Handy–Bessis bounds for the double well x⁶ − x⁴ − x²

A particle on the whole line has H = p² + V, with V = x⁶ − x⁴ − x² and ħ = 2m = 1. V has local minima of −1.00 at x ≈ ±1.00; a local maximum of 0 at x = 0. Bound the lowest level, E₀.

Bounds, including derived ones, are rounded outwards (lower ones down, upper ones up). Widths come from the printed numbers.

The lowest state has no node, so μₜ = ∫xᵗψ dx are the moments of a positive measure. For a test function h, (H − E)h = R with
  R = −h″ + (x⁶ − x⁴ − x² − E)h.
At E = E₀, ∫Rψ dx = 0. Taking h = xᵗ for even t gives
  μₜ₊₆ − μₜ₊₄ − μₜ₊₂ − Eμₜ − t(t − 1)μₜ₋₂ = 0
With μ₀ = 1, in terms of E, μ₂ and μ₄,
  μ₆ = E + μ₂ + μ₄
  μ₈ = 2 + E + μ₂ + Eμ₂ + 2μ₄
  μ₁₀ = 2 + 2E + 14μ₂ + Eμ₂ + 3μ₄ + Eμ₄
  μ₁₂ = 4 + 3E + E² + 15μ₂ + 3Eμ₂ + 35μ₄ + 2Eμ₄
  μ₁₄ = 6 + 63E + 2E² + 85μ₂ + 5Eμ₂ + E²μ₂ + 94μ₄ + 5Eμ₄

Their Hankel matrix must be positive. For instance,
  μ₂μ₆ − μ₄² = Eμ₂ + μ₂² + μ₂μ₄ − μ₄² ≥ 0
  μ₄μ₈ − μ₆² = −E² − 2Eμ₂ + 2μ₄ − Eμ₄ − μ₂² − μ₂μ₄ + Eμ₂μ₄ + μ₄² ≥ 0
Where that fails, some h has R > 0, which the integral above forbids at E₀. At E = 0.2,
  h = x⁶ − 4.6x⁴ − 4x² + 34
  h″ = 30x⁴ − 55.2x² − 8
  R = x¹² − 5.6x¹⁰ − 0.4x⁸ + 42.4x⁶ − 59.08x⁴ + 22x² + 1.2
R is positive, with minimum 0.93 at x ≈ ±0.915. As h > 0 too, the local energy E + R/h exceeds E, and E₀ > 0.2 (Barta).
At E = 1.3,
  h = x⁶ − 20x⁴ + 150x² − 260
  h″ = 30x⁴ − 240x² + 300
  R = x¹² − 21x¹⁰ + 169x⁸ − 391.3x⁶ + 106x⁴ + 305x² + 38
R is positive, with minimum 36 at x ≈ ±1.43. Here h changes sign at x ≈ ±1.56. Kept only where h < 0, so that hR < 0, the test function is a trial state of energy below E, so E₀ < 1.3.
The table has the best bounds found as more moments are used, each with an exactly checked h. Diagonalization guides the search for E. The interval's width is relative to the first excitation energy, E₁ − E₀ ≈ 2.12.

moments up to | largest parity block | E₀ | width | seconds
x⁶ | 2 | ≥ −1.1 | — | 0.02
x⁸ | 3 | ≥ −1.1 | — | 0.02
x¹⁰ | 3 | ≥ −0.6 | — | 0.03
x¹² | 4 | [0.24, 1.1] | 0.41 | 0.03
x¹⁴ | 4 | [0.24, 0.58] | 0.16 | 0.03
x¹⁶ | 5 | [0.28, 0.54] | 0.12 | 0.04
x²⁰ | 6 | [0.426, 0.455] | 0.014 | 0.05
x²⁴ | 7 | [0.4412, 0.449] | 0.0037 | 0.06
x²⁸ | 8 | [0.4412, 0.44269] | 7.0×10⁻⁴ | 0.07
x³² | 9 | [0.44226, 0.44243] | 8.0×10⁻⁵ | 0.09
x⁴⁰ | 11 | [0.4423269, 0.4423319] | 2.4×10⁻⁶ | 0.1

Any positive factor may multiply both the measure and the test function, which changes the recursion. With moments up to x¹⁶, and factors scaled to the diagonalized state's size:

factor | E₀ | width
exp(−0.2x²) | [0.28, 0.479] | 0.094
exp(−0.6x²) | [0.400, 0.50] | 0.047
exp(−1.4x²) | [0.38, 0.471] | 0.043
exp(−0.1x⁴) | [0.397, 0.449] | 0.025
exp(−0.3x⁴) | ≤ 0.463 | —
exp(−0.7x⁴) | ≤ 0.60 | —

With the factor exp(−0.1x⁴),
  R = −h″ + 0.8x³h′ + (0.84x⁶ − x⁴ + 0.2x² − E)h
  0.84μₜ₊₆ − μₜ₊₄ + 0.2(4t + 1)μₜ₊₂ − Eμₜ − t(t − 1)μₜ₋₂ = 0
At E = 0.38,
  h = x⁸ − 3x⁶ − 3x⁴ − 50x² + 260
  h′ = 8x⁷ − 18x⁵ − 12x³ − 100x
  h″ = 56x⁶ − 90x⁴ − 36x² − 100
  R = 0.84x¹⁴ − 3.52x¹² + 7.08x¹⁰ − 54.38x⁸ + 203.34x⁶ − 258.86x⁴ + 107x² + 1.2
R is positive, with minimum 1.2 at x = 0. Also h > 0, so E₀ > 0.38.
At E = 0.45,
  h = x¹⁰ − 9.4x⁸ + 25.4x⁶ − 13x⁴ + 142x² − 639
  h′ = 10x⁹ − 75.2x⁷ + 152.4x⁵ − 52x³ + 284x
  h″ = 90x⁸ − 526.4x⁶ + 762x⁴ − 156x² + 284
  R = 0.84x¹⁶ − 8.896x¹⁴ + 38.936x¹² − 98.81x¹⁰ + 173.51x⁸ − 207.99x⁶ + 138.45x⁴ − 35.7x² + 3.55
R is positive, with minimum 0.47 at x ≈ ±1.26. Here h changes sign at x ≈ ±2.06, so E₀ < 0.45.

moments up to | E₀ with this factor | width | seconds
x⁶ | ≥ −0.1 | — | 0.02
x⁸ | [−0.1, 0.58] | 0.32 | 0.03
x¹⁰ | [0.04, 0.56] | 0.25 | 0.03
x¹² | [0.34, 0.56] | 0.10 | 0.04
x¹⁴ | [0.397, 0.54] | 0.067 | 0.04
x¹⁶ | [0.397, 0.449] | 0.025 | 0.04
x²⁰ | [0.44196, 0.4434] | 6.8×10⁻⁴ | 0.05
x²⁴ | [0.44197, 0.44246] | 2.3×10⁻⁴ | 0.06
x²⁸ | [0.442316, 0.4423326] | 7.8×10⁻⁶ | 0.08
x³² | [0.4423298, 0.4423320] | 1.0×10⁻⁶ | 0.09
x⁴⁰ | [0.44233110, 0.44233112] | 9.4×10⁻⁹ | 0.1

E₀ is concave in the coefficient of x⁶ in V, with slope ⟨x⁶⟩. The same method gives E₀ ≥ 0.4140055 at 0.96 and E₀ ≥ 0.4690276 at 1.04. The chords to E₀ ≤ 0.44233112 at 1 put ⟨x⁶⟩ in [0.667, 0.709], and diagonalization gives 0.687.

Let E* be the lowest level for odd states. With test functions x exp(−0.1x⁴) h,
  R = −h″ + (0.8x³ − 2x⁻¹)h′ + (0.84x⁶ − x⁴ + x² − E)h
  0.84μₜ₊₆ − μₜ₊₄ + 0.2(4t + 5)μₜ₊₂ − Eμₜ − t(t + 1)μₜ₋₂ = 0
  μ₆ = (25E − 25μ₂ + 25μ₄)/21
  μ₈ = (3150 + 625E − 625μ₂ + 525Eμ₂ − 740μ₄)/441
  μ₁₀ = (78750 − 39500E + 260000μ₂ + 13125Eμ₂ − 73625μ₄ + 11025Eμ₄)/9261
At E = 2.4,
  h = x⁸ − 5x⁶ + 100x⁴ − 900x² + 2246
  h′ = 8x⁷ − 30x⁵ + 400x³ − 1800x
  h″ = 56x⁶ − 150x⁴ + 1200x² − 1800
  R = 0.84x¹⁴ − 5.2x¹² + 96.4x¹⁰ − 887.4x⁸ + 3146.64x⁶ − 4616x⁴ + 2406x² + 9.6
R is positive, with minimum 9.6 at x = 0. Also h > 0, so E* > 2.4.
At E = 2.7,
  h = x⁸ − 10x⁶ − 50x⁴ + 830x² − 2160
  h′ = 8x⁷ − 60x⁵ − 200x³ + 1660x
  h″ = 56x⁶ − 300x⁴ − 600x² + 1660
  R = 0.84x¹⁴ − 9.4x¹² − 24.6x¹⁰ + 686.5x⁸ − 2899.4x⁶ + 4873x⁴ − 3401x² + 852
R is positive, with minimum 23 at x ≈ ±0.812. Here h changes sign at x ≈ ±2.03, so E* < 2.7.
Moments up to x⁴⁰ put E* in [2.56679937, 2.56679942], and E* − E₀ in [2.12446825, 2.12446832].